Casimir bounds for a Heisenberg magnet on an octahedron

Site i has spin sᵢ and spin vector Sᵢ (ħ = 1). Enclose the lowest eigenvalue E₀ of
  (a) H = 2S₁·S₂ + S₁·S₃ + 3S₁·S₄ + 2S₁·S₅ + 3S₂·S₃ + S₂·S₄ + 2S₂·S₆ + 3S₃·S₅ + S₃·S₆ + S₄·S₅ + 3S₄·S₆ + 2S₅·S₆, with all spins 1
  (b) H = 4S₁·S₂ + S₁·S₃ + S₁·S₄ + 3S₁·S₅ + 4S₂·S₃ + 4S₂·S₄ + S₂·S₆ + 3S₃·S₅ + 4S₃·S₆ + 3S₄·S₅ + 4S₄·S₆ + S₅·S₆, with all spins 1

Bounds are rounded outwards (lower ones down, upper ones up). Percentages come from the rounded numbers as printed.

(a) Giving each term its own lowest eigenvalue, E₀ ≥ −48. Larger blocks can do better, and the addition of angular momenta solves some of them.

If the spins of two groups of sites add up to p ≥ q, the scalar product of their spin vectors is at least −q(p + 1). Allowing stars (a site with some of its neighbours), write H as the sum of the left sides in
  S₁·(S₂ + S₃ + S₄ + S₅) ≥ −1·5 = −5
  S₂·(S₁ + S₃ + S₄ + S₆) ≥ −5
  2S₃·(S₂ + S₅) ≥ −2·1·3 = −6
  2S₄·(S₁ + S₆) ≥ −6
  S₅·(S₁ + S₃ + S₄ + S₆) ≥ −5
  S₆·(S₂ + S₃ + S₄ + S₅) ≥ −5
The shared terms add up: 1 + 1 = 2 for S₁·S₂, S₁·S₅, S₂·S₆, S₅·S₆; 1 + 2 = 3 for S₁·S₄, S₂·S₃; 2 + 1 = 3 for S₃·S₅, S₄·S₆. So E₀ ≥ −32.

Over all pairs of a group with total spin S, Σ Sᵢ·Sⱼ = [S(S+1) − Σ sᵢ(sᵢ+1)]/2. Allowing fully connected groups, write H as the sum of the left sides in
  S₂·(S₁ + S₃ + S₆) ≥ −1·4 = −4
  S₃·(S₂ + S₅) ≥ −1·3 = −3
  2S₄·(S₁ + S₆) ≥ −6
  S₅·(S₁ + S₃ + S₆) ≥ −4
  S₁·S₂ + S₁·S₄ + S₂·S₄ ≥ (0 − 3·2)/2 = −3
  S₁·S₃ + S₁·S₅ + S₃·S₅ ≥ −3
  S₂·S₃ + S₂·S₆ + S₃·S₆ ≥ −3
  S₄·S₅ + S₄·S₆ + S₅·S₆ ≥ −3
Here 1 + 1 = 2 for S₁·S₂, S₂·S₆, S₁·S₅, S₅·S₆; 1 + 1 + 1 = 3 for S₂·S₃, S₃·S₅; 2 + 1 = 3 for S₁·S₄, S₄·S₆. So E₀ ≥ −29. Allowing bipartite blocks (two groups with every bond between them) gains nothing.

For an upper bound, take the state with
  S₂ + S₄ + S₅ (spin 3) and S₁ + S₃ + S₆ (spin 3) coupled to spin 0, with scalar product −12
In a group of sites at its largest spin p, Sᵢ acts as sᵢ/p times the group's spin, and an inner bond gives sᵢsⱼ. This gives ⟨H⟩ = 2·(−4/3) + 1 + 3·(−4/3) + 2·(−4/3) + 3·(−4/3) + 1 + 2·(−4/3) + 3·(−4/3) + 1 + 1 + 3·(−4/3) + 2·(−4/3) = −68/3 ≤ −22.6666.

Hence −29 ≤ E₀ ≤ −22.6666, a gap of 28% of the trial energy's depth below the spectrum's mean (at 0). Numerically (uncertified) E₀ ≈ −24.0000, so the lower bound has 79% of the slack.

(b) Term by term, E₀ ≥ −66.

Allowing stars, write H as the sum of the left sides in
  S₁·(S₂ + S₅) ≥ −3
  2S₂·(S₁ + S₃ + S₄) ≥ −2·1·4 = −8
  S₂·(S₁ + S₃ + S₄ + S₆) ≥ −5
  S₃·(S₁ + S₂ + S₅ + S₆) ≥ −5
  S₄·(S₁ + S₂ + S₅ + S₆) ≥ −5
  S₅·(S₁ + S₃ + S₄) ≥ −4
  S₅·(S₁ + S₃ + S₄ + S₆) ≥ −5
  3S₆·(S₃ + S₄) ≥ −3·1·3 = −9
Here 1 + 2 + 1 = 4 for S₁·S₂; 1 + 1 + 1 = 3 for S₁·S₅, S₃·S₅, S₄·S₅; 2 + 1 + 1 = 4 for S₂·S₃, S₂·S₄; 1 + 3 = 4 for S₃·S₆, S₄·S₆. So E₀ ≥ −44.

Allowing fully connected groups, write H as the sum of the left sides in
  2S₁·(S₂ + S₅) ≥ −6
  S₂·(S₁ + S₃ + S₄) ≥ −4
  2S₃·(S₂ + S₅ + S₆) ≥ −8
  2S₄·(S₂ + S₅ + S₆) ≥ −8
  S₆·(S₃ + S₄) ≥ −3
  S₁·S₂ + S₁·S₄ + S₂·S₄ ≥ −3
  S₁·S₃ + S₁·S₅ + S₃·S₅ ≥ −3
  S₂·S₃ + S₂·S₆ + S₃·S₆ ≥ −3
  S₄·S₅ + S₄·S₆ + S₅·S₆ ≥ −3
Here 2 + 1 + 1 = 4 for S₁·S₂, S₃·S₆, S₄·S₆; 2 + 1 = 3 for S₁·S₅, S₃·S₅, S₄·S₅; 1 + 2 + 1 = 4 for S₂·S₃, S₂·S₄. So E₀ ≥ −41. Allowing bipartite blocks gains nothing.

For an upper bound, take the state with
  S₁ + S₃ + S₄ (spin 3) and S₂ + S₅ + S₆ (spin 3) coupled to spin 0, with scalar product −12
This gives ⟨H⟩ = 4·(−4/3) + 1 + 1 + 3·(−4/3) + 4·(−4/3) + 4·(−4/3) + 1 + 3·(−4/3) + 4·(−4/3) + 3·(−4/3) + 4·(−4/3) + 1 = −104/3 ≤ −34.6666.

Hence −41 ≤ E₀ ≤ −34.6666, a gap of 18% of the trial energy's depth below the spectrum's mean (at 0). Numerically E₀ ≈ −35.5131, so the lower bound has 87% of the slack.